Weighted Anderson clusters for the spin-(3/2, ½, ½, ½, ½) Heisenberg chain of corner-sharing hexagons

Each cell n ∈ ℤ has spins aₙ, bₙ, cₙ, dₙ and fₙ of lengths 3/2, ½, ½, ½ and ½ (ħ = 1), and

H = Σₙ [−aₙ·bₙ − aₙ·cₙ − dₙ·aₙ₊₁ − fₙ·aₙ₊₁ + bₙ·dₙ + cₙ·fₙ].

Bound the ground-state energy per cell, e, by sharing each coupling among its copies in a finite cluster, equally and then optimally.

Gaps and percentage ranges come from the printed, rounded bounds, and the ranges are rounded outwards (lower ends down, upper ends up).

If the translates of K add up to H, then e is at least K's lowest level. All bounds are verified and rounded outwards. On the consecutive sites a₁, b₁, c₁, d₁, f₁, a₂ (written a₁…a₂), equal shares give

K = −a₁·b₁ − a₁·c₁ − d₁·a₂ − f₁·a₂ + b₁·d₁ + c₁·f₁.

The lowest sectors of K begin at −3.835 for total spin 0 (6 multiplets), −3.765 for 1 (14), −3.618 for 2 (15) and −3.375 for 3 (11). The lowest is a root of 16λ⁴ − 48λ³ − 272λ² + 572λ + 27. So e ≥ −3.835.

On a₁…b₂, equal shares give

K = −(1/2) (a₁·b₁ + a₂·b₂) − a₁·c₁ − d₁·a₂ − f₁·a₂ + b₁·d₁ + c₁·f₁.

The lowest sectors of K begin at −3.828 for total spin ½ (20 multiplets), −3.749 for 3/2 (29), −3.608 for 5/2 (26) and −3.379 for 7/2 (16). So e ≥ −3.828.

The lowest multiplet has ⟨a₁·b₁⟩ = 0.697 and ⟨a₂·b₂⟩ = 0.747. To first order, moving part of a negative coupling to a copy with a lower mean raises the level. Optimizing and rounding gives

K = −0.875 a₁·b₁ − 0.125 a₂·b₂ − a₁·c₁ − d₁·a₂ − f₁·a₂ + b₁·d₁ + c₁·f₁.

The lowest sectors of K begin at −3.8153 for total spin ½, −3.740 for 3/2, −3.597 for 5/2 and −3.363 for 7/2. So e ≥ −3.816.

Matrix-product states of bond dimension χ give e ≤ −3.596 (χ = 2), −3.699 (χ = 4), −3.722 (χ = 8), −3.728 (χ = 16), −3.729 (χ = 32) and −3.730 (χ = 48). For 12 of the 25 clusters tried, picked by their results, the table has the lower bound with equal shares, that level's total spin, and the bound with optimized shares. A gap is the distance to −3.730 as a fraction of |e| ≈ 3.730.

cluster | spins | states | equal shares | total spin | gap | optimized | gap | time
a₁…a₂ | 6 | 256 | −3.835 | 0 | 2.8% | −3.835 | 2.8% | 0.01 s
b₁…c₂ | 7 | 256 | −3.905 | 5/2 | 4.7% | −3.905 | 4.7% | 0.01 s
c₁…d₂ | 7 | 256 | −3.905 | 5/2 | 4.7% | −3.905 | 4.7% | 0.01 s
d₁…f₂ | 7 | 256 | −3.905 | 5/2 | 4.7% | −3.905 | 4.7% | 0.01 s
a₁…b₂ | 7 | 512 | −3.828 | ½ | 2.6% | −3.816 | 2.3% | 0.02 s
f₁…a₃ | 7 | 512 | −3.828 | ½ | 2.6% | −3.816 | 2.3% | 0.02 s
a₁…c₂ | 8 | 1024 | −3.831 | 1 | 2.7% | −3.805 | 2.0% | 0.03 s
b₁…f₂ | 9 | 1024 | −3.799 | 3/2 | 1.8% | −3.799 | 1.8% | 0.01 s
a₁…d₂ | 9 | 2048 | −3.833 | ½ | 2.8% | −3.801 | 1.9% | 0.06 s
a₁…f₂ | 10 | 4096 | −3.837 | 0 | 2.9% | −3.799 | 1.8% | 0.1 s
a₁…a₃ | 11 | 16384 | −3.763 | 3/2 | 0.88% | −3.761 | 0.83% | 0.4 s
b₁…c₃ | 12 | 16384 | −3.841 | 1 | 3.0% | −3.782 | 1.4% | 0.6 s

So −3.761 ≤ e ≤ −3.730. The lower bound comes from the row a₁…a₃, whose shares are listed below. The cluster b₁…c₂, which cuts a₁·b₁, a₁·c₁ on the left and b₂·d₂, c₂·f₂ on the right, leaves an optimized gap of 0.175, which is 2.0 times the 0.086 of a₁…b₂, which cuts d₀·a₁, f₀·a₁ on the left and a₂·c₂, b₂·d₂ on the right. On a₁…d₂ optimizing gains 0.032. With the rest kept equal, reweighting aₙ·bₙ and aₙ·cₙ alone recovers 92% of the unrounded gain; bₙ·dₙ alone, 58% (separate gains need not add up).

On a₁…a₃, the rounded shares below, listed from left to right, prove e ≥ −3.761. At the optimum, some state of the lowest level gives all copies of a term one mean. The means are uncertified.

term | copies' means at equal shares | new shares | common mean at the optimum | trial state
aₙ·bₙ | 0.72, 0.71 | −0.36, −0.64 | 0.714 | 0.710
aₙ·cₙ | 0.72, 0.71 | −0.36, −0.64 | 0.714 | 0.710
dₙ·aₙ₊₁ | 0.71, 0.72 | −0.64, −0.36 | 0.714 | 0.710
fₙ·aₙ₊₁ | 0.71, 0.72 | −0.64, −0.36 | 0.714 | 0.710
bₙ·dₙ | −0.45, −0.45 | 0.5, 0.5 | −0.452 | −0.445
cₙ·fₙ | −0.45, −0.45 | 0.5, 0.5 | −0.452 | −0.445

The classical energy is −3.5, so fluctuations deepen it by 6.5 to 7.5%. Linear spin-wave theory gives −3.6778, above [−3.761, −3.730].

With coupling J on bₙ·dₙ and cₙ·fₙ, the cluster a₁…b₂ has these rounded best shares. The upper bounds use χ ≤ 16.

J | equal-share bound | shares of aₙ·bₙ | e ≥ | e ≤
0.25 | −3.178 | −0.9, −0.1 | −3.177 | −3.149
0.5 | −3.377 | −0.9, −0.1 | −3.373 | −3.322
1.5 | −4.339 | −0.9, −0.1 | −4.314 | −4.204
2 | −4.895 | −0.9, −0.1 | −4.856 | −4.734